Casimir bounds for a Heisenberg magnet on a graph of nine sites and 13 bonds

Site i has spin sᵢ and spin vector Sᵢ (ħ = 1). Enclose the lowest eigenvalue E₀ of
  (a) H = S₁·S₂ + S₁·S₃ + S₂·S₃ + S₂·S₄ + S₃·S₄ + S₃·S₅ + S₄·S₅ + S₅·S₆ + S₅·S₇ + S₆·S₇ + S₆·S₈ + S₇·S₈ + S₈·S₉, with all spins 1/2
  (b) H = S₁·S₂ + S₁·S₃ + S₂·S₃ + S₂·S₄ + S₃·S₄ + S₃·S₅ + S₄·S₅ + S₅·S₆ + S₅·S₇ + S₆·S₇ + S₆·S₈ + S₇·S₈ + S₈·S₉, with all spins 3/2

Bounds are rounded outwards (lower ones down, upper ones up). Percentages come from the rounded numbers as printed.

(a) Giving each term its own lowest eigenvalue, E₀ ≥ −39/4. Larger blocks can do better, and the addition of angular momenta solves some of them.

If the spins of two groups of sites add up to p ≥ q, the scalar product of their spin vectors is at least −q(p + 1). Allowing stars (a site with some of its neighbours), write H as the sum of the left sides in
  (1/2)S₈·S₉ ≥ −(1/2)·(1/2)·(3/2) = −3/8
  (1/2)S₁·(S₂ + S₃) ≥ −(1/2)·(1/2)·2 = −1/2
  (1/2)S₂·(S₁ + S₃ + S₄) ≥ −(1/2)·(1/2)·(5/2) = −5/8
  (1/2)S₃·(S₁ + S₂ + S₄ + S₅) ≥ −(1/2)·(1/2)·3 = −3/4
  (1/2)S₄·(S₂ + S₃ + S₅) ≥ −5/8
  (1/2)S₅·(S₃ + S₄ + S₆ + S₇) ≥ −3/4
  (1/2)S₆·(S₅ + S₇ + S₈) ≥ −5/8
  (1/2)S₇·(S₅ + S₆ + S₈) ≥ −5/8
  (1/2)S₈·(S₆ + S₇ + S₉) ≥ −5/8
The shared terms add up: 1/2 + 1/2 = 1 for S₈·S₉, S₁·S₂, S₁·S₃, S₂·S₃, S₂·S₄, S₃·S₄, S₃·S₅, S₄·S₅, S₅·S₆, S₅·S₇, S₆·S₇, S₆·S₈, S₇·S₈. So E₀ ≥ −11/2 = −5.5.

Over all pairs of a group with total spin S, Σ Sᵢ·Sⱼ = [S(S+1) − Σ sᵢ(sᵢ+1)]/2. Allowing fully connected groups, write H as the sum of the left sides in
  (1/3)S₂·(S₁ + S₄) ≥ −(1/3)·(1/2)·2 = −1/3
  (1/3)S₃·(S₁ + S₅) ≥ −1/3
  (1/3)S₄·(S₂ + S₅) ≥ −1/3
  S₈·(S₆ + S₇ + S₉) ≥ −(1/2)·(5/2) = −5/4
  (2/3)[S₁·S₂ + S₁·S₃ + S₂·S₃] ≥ (2/3)(3/4 − 3·(3/4))/2 = −1/2
  (1/3)[S₂·S₃ + S₂·S₄ + S₃·S₄] ≥ (1/3)(3/4 − 3·(3/4))/2 = −1/4
  (2/3)[S₃·S₄ + S₃·S₅ + S₄·S₅] ≥ −1/2
  S₅·S₆ + S₅·S₇ + S₆·S₇ ≥ (3/4 − 3·(3/4))/2 = −3/4
Here 1/3 + 2/3 = 1 for S₁·S₂, S₁·S₃, S₃·S₅, S₄·S₅, S₃·S₄; 1/3 + 1/3 + 1/3 = 1 for S₂·S₄; 2/3 + 1/3 = 1 for S₂·S₃. So E₀ ≥ −17/4 = −4.25. Allowing bipartite blocks (two groups with every bond between them) gains nothing.

For an upper bound, take a − b + c − d, where a = (1,2)(3,4)(5,6)(7,8), b = (1,2)(3,4)(5,7)(8,9), c = (1,3)(2,4)(5,7)(6,8), d = (1,3)(2,4)(5,6)(8,9) are products of singlets (↑↓ − ↓↑)/√2, with the free spin up. Between two of them, Sᵢ·Sⱼ is −3/4 or 3/4 times the overlap if their bonds link i to j in an odd or even number of steps, and otherwise 0. So
  ⟨a|H|a⟩ = (3/4)(−1 − 1 − 1 − 1) = −3
  ⟨a|b⟩ = −1/4, ⟨a|H|b⟩ = (−3/16)(−1 − 1 − 1 − 1 + 1 − 1 − 1 − 1) = 9/8
  ⟨a|c⟩ = 1/4, ⟨a|H|c⟩ = (3/16)(−1 − 1 + 1 − 1 − 1 − 1 − 1 + 1 − 1 − 1) = −9/8
  ⟨a|d⟩ = −1/4, ⟨a|H|d⟩ = (−3/16)(−1 − 1 + 1 − 1 − 1 − 1 − 1 − 1) = 9/8
  ⟨b|H|b⟩ = (3/4)(−1 − 1 − 1 − 1) = −3
  ⟨b|c⟩ = −1/4, ⟨b|H|c⟩ = (−3/16)(−1 − 1 + 1 − 1 − 1 − 1 − 1 − 1) = 9/8
  ⟨b|d⟩ = 1/4, ⟨b|H|d⟩ = (3/16)(−1 − 1 + 1 − 1 − 1 − 1 − 1 + 1 − 1) = −15/16
  ⟨c|H|c⟩ = (3/4)(−1 − 1 − 1 − 1) = −3
  ⟨c|d⟩ = −1/4, ⟨c|H|d⟩ = (−3/16)(−1 − 1 − 1 − 1 + 1 − 1 − 1 − 1) = 9/8
  ⟨d|H|d⟩ = (3/4)(−1 − 1 − 1 − 1) = −3
and ⟨H⟩ = [−3 − 2·(9/8) + 2·(−9/8) − 2·(9/8) − 3 − 2·(9/8) + 2·(−15/16) − 3 − 2·(9/8) − 3]/[1 − 2·(−1/4) + 2·(1/4) − 2·(−1/4) + 1 − 2·(−1/4) + 2·(1/4) + 1 − 2·(−1/4) + 1] = −201/56 ≤ −3.5892.

Hence −4.25 ≤ E₀ ≤ −3.5892, a gap of 18% of the trial energy's depth below the spectrum's mean (at 0). Numerically (uncertified) E₀ ≈ −3.7713, so the lower bound has 72% of the slack.

(b) Term by term, E₀ ≥ −195/4.

Allowing stars, write H as the sum of the left sides in
  (1/2)S₈·S₉ ≥ −(1/2)·(3/2)·(5/2) = −15/8
  (1/2)S₁·(S₂ + S₃) ≥ −(1/2)·(3/2)·4 = −3
  (1/2)S₂·(S₁ + S₃ + S₄) ≥ −(1/2)·(3/2)·(11/2) = −33/8
  (1/2)S₃·(S₁ + S₂ + S₄ + S₅) ≥ −(1/2)·(3/2)·7 = −21/4
  (1/2)S₄·(S₂ + S₃ + S₅) ≥ −33/8
  (1/2)S₅·(S₃ + S₄ + S₆ + S₇) ≥ −21/4
  (1/2)S₆·(S₅ + S₇ + S₈) ≥ −33/8
  (1/2)S₇·(S₅ + S₆ + S₈) ≥ −33/8
  (1/2)S₈·(S₆ + S₇ + S₉) ≥ −33/8
Here 1/2 + 1/2 = 1 for S₈·S₉, S₁·S₂, S₁·S₃, S₂·S₃, S₂·S₄, S₃·S₄, S₃·S₅, S₄·S₅, S₅·S₆, S₅·S₇, S₆·S₇, S₆·S₈, S₇·S₈. So E₀ ≥ −36.

Allowing fully connected groups, write H as the sum of the left sides in
  S₂·S₄ ≥ −(3/2)·(5/2) = −15/4
  S₈·(S₆ + S₇ + S₉) ≥ −(3/2)·(11/2) = −33/4
  S₁·S₂ + S₁·S₃ + S₂·S₃ ≥ (3/4 − 3·(15/4))/2 = −21/4
  S₃·S₄ + S₃·S₅ + S₄·S₅ ≥ −21/4
  S₅·S₆ + S₅·S₇ + S₆·S₇ ≥ −21/4
So E₀ ≥ −111/4 = −27.75. Allowing bipartite blocks gains nothing.

For an upper bound, take the state with
  S₁ + S₄ (spin 3) and S₂ + S₃ (spin 3) coupled to spin 0, with scalar product −12
  S₅ + S₈ (spin 3) and S₆ + S₇ + S₉ (spin 9/2) coupled to spin 3/2 up, with scalar product −33/2 and ⟨S₅ᶻ⟩ = ⟨S₈ᶻ⟩ = −9/10, ⟨S₆ᶻ⟩ = ⟨S₇ᶻ⟩ = ⟨S₉ᶻ⟩ = 11/10
In a group of sites at its largest spin p, Sᵢ acts as sᵢ/p times the group's spin, and an inner bond gives sᵢsⱼ. The moments follow from a rule: if spins p and q are coupled to total spin S with Sᶻ = S, the first has the mean z component [S(S+1) + p(p+1) − q(q+1)]/(2S + 2). A bond between separate factors of the state gives ⟨Sᵢᶻ⟩⟨Sⱼᶻ⟩. This gives ⟨H⟩ = −3 − 3 + 9/4 − 3 − 3 − 11/4 − 11/4 + 9/4 − 11/4 − 11/4 − 11/4 = −85/4 = −21.25.

Hence −27.75 ≤ E₀ ≤ −21.25, a gap of 31% of the trial energy's depth below the spectrum's mean (at 0).